Contact forces on a line: energy bounds for AAB, ABB and AABB with masses 3 : 4

Particles on a continuous line, at zero total momentum, have H = Σpᵢ²/2mᵢ − Σgᵢⱼ δ(xᵢ − xⱼ), with ħ = 1, masses m_A = 3 and m_B = 4, and couplings g_AA = 2, g_AB = 2 and g_BB = 3. Like particles are bosons. Bound the bottom E of the spectrum of AAB, ABB and AABB, and test its stability.

Bounds given as decimals are rounded outwards (lower ones down, upper ones up), and decimal values of ε down. Percentages come from the printed numbers.

Pairs. If the kinetic energy is shared out as Σaᵢⱼpᵢⱼ², with pᵢⱼ conjugate to xᵢ − xⱼ, each attractive pair contributes at least −g²/4a. With μ the reduced mass, the naive a = 1/[2μ(N − 1)], for N particles, drops the pairs' overall motion, and Hall and Post's a = (mᵢ + mⱼ)/(2μΣm) does not. Their optimized version also mixes spectators' momenta into each pᵢⱼ (particles are numbered alphabetically). Percentages are gaps to the best upper bound, relative to its size.
For AAB, the attractive pairs AA and AB get a = (1/6, 7/48) and E ≥ −6 + 2 × (−48/7) = −138/7 (50%), or a = (1/5, 49/240) and E ≥ −5 + 2 × (−240/49) = −725/49 (13%). With p₁₂ = (p₁ − p₂)/2 and p₁₃ = (p₁ − p₃)/2 − (1/18)p₂, the shares can be a = (0.2100, 0.1997), rounded down, and E ≥ −14.78 (12%).
For ABB, the attractive pairs AB and BB get a = (7/48, 1/8) and E ≥ 2 × (−48/7) − 18 = −222/7 (55%), or a = (49/264, 2/11) and E ≥ 2 × (−264/49) − 99/8 ≥ −23.16 (13%). With p₁₂ = (p₁ − p₂)/2 − (1/6)p₃ and p₂₃ = (p₂ − p₃)/2, the shares can be a = (0.1650, 0.2133), rounded down, and E ≥ −22.67 (11%).
For AABB, the attractive pairs AA, AB and BB get a = (1/9, 7/72, 1/12) and E ≥ −9 + 4 × (−72/7) − 27 = −540/7 (86%), or a = (1/7, 7/48, 1/7) and E ≥ −7 + 4 × (−48/7) − 63/4 = −1405/28 (21%). With p₁₂ = (p₁ − p₂)/2, p₁₃ = (p₁ − p₃)/2 − (1/12)p₂ − (1/8)p₄ and p₃₄ = (p₃ − p₄)/2, the shares can be a = (0.1504, 0.1344, 0.1744), rounded down, and E ≥ −49.32 (19%).

Orderings. Cut space into the orderings of the particles, and split each contact's g into shares y and y′ for the two orderings that meet there. In one ordering, give the particles numbers u that step up by y from left to right. Completing the squares |∂ᵢΨ + 2mᵢuᵢΨ|², with Σmu shifted to 0, absorbs those shares and leaves the energy ε = −2[Σmu² − (Σmu)²/Σm], so E ≥ min ε. One choice is y = g/2. Another is Barta's, 2mᵢuᵢ = −∂ᵢ ln ψ for ψ = exp(−Σκᵢⱼ|xᵢ − xⱼ|) with κ = μg, and then ε is ψ's local energy. Mirror images are counted together.
For AAB, κ = 3 (AA) and 24/7 (AB).
ordering | ε for y = g/2 | 2mu from ψ | its ε
AAB | −69/5 | −45/7, −3/7, 48/7 | −627/49
ABA | −12 | −45/7, 0, 45/7 | −675/49
Halving is limited by AAB, where u = (0, 1, 2) and E ≥ −2[19 − 11²/10] = −69/5 (5.0%). Barta's choice is limited by ABA, and gives E ≥ −675/49 (4.8%).
For ABB, κ = 24/7 (AB) and 6 (BB).
ordering | ε for y = g/2 | 2mu from ψ | its ε
ABB | −246/11 | −48/7, −18/7, 66/7 | −969/49
BAB | −16 | −66/7, 0, 66/7 | −1089/49
Halving is limited by ABB, where u = (0, 1, 5/2) and E ≥ −2[29 − 14²/11] = −246/11 (9.4%). Barta's choice is limited by BAB, and gives E ≥ −1089/49 (8.7%).
For AABB, κ = 3 (AA), 24/7 (AB) and 6 (BB).
ordering | ε for y = g/2 | 2mu from ψ | its ε
AABB | −327/7 | −69/7, −27/7, 6/7, 90/7 | −276/7
ABAB | −244/7 | −69/7, −6, 3, 90/7 | −300/7
ABBA | −183/4 | −69/7, −6, 6, 69/7 | −2028/49
BAAB | −39 | −90/7, −3, 3, 90/7 | −2172/49
Halving is limited by AABB, where u = (0, 1, 2, 7/2) and E ≥ −2[68 − 25²/14] = −327/7 (13%). Barta's choice is limited by BAAB, and gives E ≥ −2172/49 (6.8%).

Best shares. Maximizing min ε, with y + y′ ≥ g at each contact, is a convex problem, whose solution is rounded here. The last column compares its multipliers with the orderings' probabilities in the best one-term trial state shown below, each rounded so that they add up to 1. For AAB:
ordering | y | ε | probability
AAB | 1, 0.954 | −13.15 | 0.643 / 0.650
ABA | 1.046, 1.046 | −13.13 | 0.357 / 0.350
So E ≥ −13.15, and with six decimals in y, E ≥ −13.1412 (0.018%, 0.05 s).
For ABB:
ordering | y | ε | probability
ABB | 0.87, 1.5 | −20.46 | 0.719 / 0.729
BAB | 1.13, 1.13 | −20.44 | 0.281 / 0.271
So E ≥ −20.46, and with six decimals in y, E ≥ −20.4459 (0.042%, 0.01 s).
For AABB:
ordering | y | ε | probability
AABB | 1, 0.825, 1.5 | −41.53 | 0.348 / 0.362
ABAB | 0.948, 1.175, 1.104 | −41.52 | 0.320 / 0.313
ABBA | 0.896, 1.5, 0.896 | −41.52 | 0.205 / 0.205
BAAB | 1.052, 1, 1.052 | −41.54 | 0.127 / 0.120
So E ≥ −41.54, and with six decimals in y, E ≥ −41.521 (0.029%, 0.02 s).

Upper bounds. The state exp(−Σ c × gap between neighbours) is continuous if each rate c depends only on the two groups that the gap separates, and an ordering then has weight Π1/c, as does its mirror image.
For AAB, ψ has c = 45/7 (A|AB) and 48/7 (B|AA), and the weighted mean of its ε gives E ≤ −13.13. Rates (6.4, 6.9) give −13.1381, and a sum of six such terms gives −13.1389 (0.1 s).
For ABB, ψ has c = 48/7 (A|BB) and 66/7 (B|AB), and the weighted mean of its ε gives E ≤ −143/7. Rates (7, 9.4) give −20.4346, and a sum of six such terms gives −20.4374 (0.2 s).
For AABB, ψ has c = 69/7 (A|ABB), 90/7 (B|AAB), 96/7 (AA|BB) and 111/7 (AB|AB), and the weighted mean of its ε gives E ≤ −41.49. A sum of six such terms gives −41.509 (0.8 s).

Result. The same method bounds the fragments, whose energies are the break-up thresholds. For AAB, −13.1412 ≤ E ≤ −13.1389. The thresholds obey E(AB) ≥ −24/7 and E(AA) ≥ −3, so AAB is stable by at least 9.7. For ABB, −20.4459 ≤ E ≤ −20.4374. The thresholds obey E(BB) ≥ −9 and E(AB) ≥ −24/7, so ABB is stable by at least 11. For AABB, −41.521 ≤ E ≤ −41.509. The thresholds obey E(ABB) ≥ −20.446, E(AAB) ≥ −13.142, E(BB) + E(AA) ≥ −12.000 and E(AB) + E(AB) ≥ −6.858, so AABB is stable by at least 21.